7 repelling beads joined by 9 springs

Classical beads a to g move in a plane. Each of the springs ab, ae, bc, bd, cd, de, df, dg, fg has the energy r²/2, and each of the 21 pairs of beads adds −ln r, r being their distance. Springs can cross. Enclose the lowest energy E₀.

Bounds are rounded outwards (lower ones down, upper ones up), the best c down, and energies in other dimensions up. Unless stated otherwise, gaps come from the printed bounds, and shares of the gap are rounded so that they add up.

For any w > 0, −ln r ≥ m(w) − wr²/2 with m = (1 + ln w)/2, and equality at w = 1/r². Giving each pair a weight w leaves Σ m(w) plus a quadratic form in the positions, with the matrix Ω = L − L(w), where L is the springs' graph Laplacian and L(w) that of the weights. So Ω ⪰ 0 proves E₀ ≥ Σ m(w).

Equal weights. The degrees are 2, 3, 2, 5, 2, 2, 2, and det(λ − L) = λ(λ − 3)(λ⁵ − 15λ⁴ + 81λ³ − 195λ² + 207λ − 77). Its lowest nonzero root, 0.8266, must cover the eigenvalue 7w of L(w), so w = 0.118 (rounded down) and E₀ ≥ −11.94.

Paths. There are 9, 10, 2 pairs at graph distances D = 1, 2, 3. Try w = c/D². By Cauchy–Schwarz a pair's r² is at most D times the sum of r² along a shortest path, so it loads each spring there by c/D, shared equally among such paths. The loads, divided by c, are
de: 1 + 4/2 + 1/3 = 3.3333
bd df dg: 1 + 3/2 + 1/3 = 2.8333
cd: 1 + 3/2 = 2.5
ab: 1 + 2/2 + 1/3 = 2.3333
ae: 1 + 1/2 + 1/3 = 1.8333
bc: 1 + 1/2 = 1.5
fg: 1
Loads up to 1 keep Ω ⪰ 0, so c ≈ 0.3000. The unrounded c gives m ≈ −0.1020, −0.7951, −1.2006 and E₀ ≥ −11.28. Testing Ω directly allows c = 0.3951, for −8.38.

Free weights. E is convex in the Gram matrix of the beads, so its minimum in 6 dimensions is easy to find, and its unrounded distances give the best w, here rounded down.
pairs | D | r | w | m | r in 2D
ab | 1 | 1.534 | 0.424 | 0.0710 | 1.53
ae | 1 | 1.291 | 0.599 | 0.2438 | 1.29
bc | 1 | 1.173 | 0.726 | 0.3399 | 1.17
bd | 1 | 1.651 | 0.366 | −0.0026 | 1.65
cd | 1 | 1.532 | 0.425 | 0.0722 | 1.53
de | 1 | 1.934 | 0.267 | −0.1603 | 1.94
df dg | 1 | 1.721 | 0.337 | −0.0438 | 1.72–1.73
fg | 1 | 0.931 | 1.15 | 0.5699 | 0.91
ac | 2 | 2.707 | 0.136 | −0.4976 | 2.70
ad | 2 | 2.717 | 0.135 | −0.5012 | 2.72
be | 2 | 1.703 | 0.344 | −0.0336 | 1.69
bf bg | 2 | 3.328 | 0.0903 | −0.7023 | 3.30–3.37
ce | 2 | 2.651 | 0.142 | −0.4760 | 2.64
cf cg | 2 | 2.889 | 0.119 | −0.5643 | 2.70–3.08
ef eg | 2 | 3.341 | 0.0895 | −0.7068 | 3.15–3.54
af ag | 3 | 4.337 | 0.0531 | −0.9678 | 4.25–4.45
Ω has the diagonal 0.6, 0.959, 0.333, 3.133, 0.469, 0.161, 0.161, and exact elimination finds only the positive pivots 0.600, 0.406, 0.252, 0.04, 0.002, 0.006. So E₀ ≥ −6.345. Weights of 14 digits (<0.01 s) give −6.321, and with the best of 150 descents in 2D,
−6.321 ≤ E₀ ≤ −6.303.

Relative to the spring energy, which the virial theorem fixes at 10.5, the gap is 54% with equal weights, 47% with paths, 20% with the best c and 0.17% with free weights. The relaxed optimum spans 3 dimensions (numerically), with Σx² = 16.3, 3.86, 0.433 along its principal axes. The trial has Σx² = 16.5, 4.22. Of the gap, from unrounded values, under 0.1% is the quadratic form Ω, and the tangents lose over 99.9%, led by the rows of cf (49.3%), ef (40.2%) and af (6.8%). The best energies found in 1D (−4.677) and in 3D (−6.320) obey the same bound.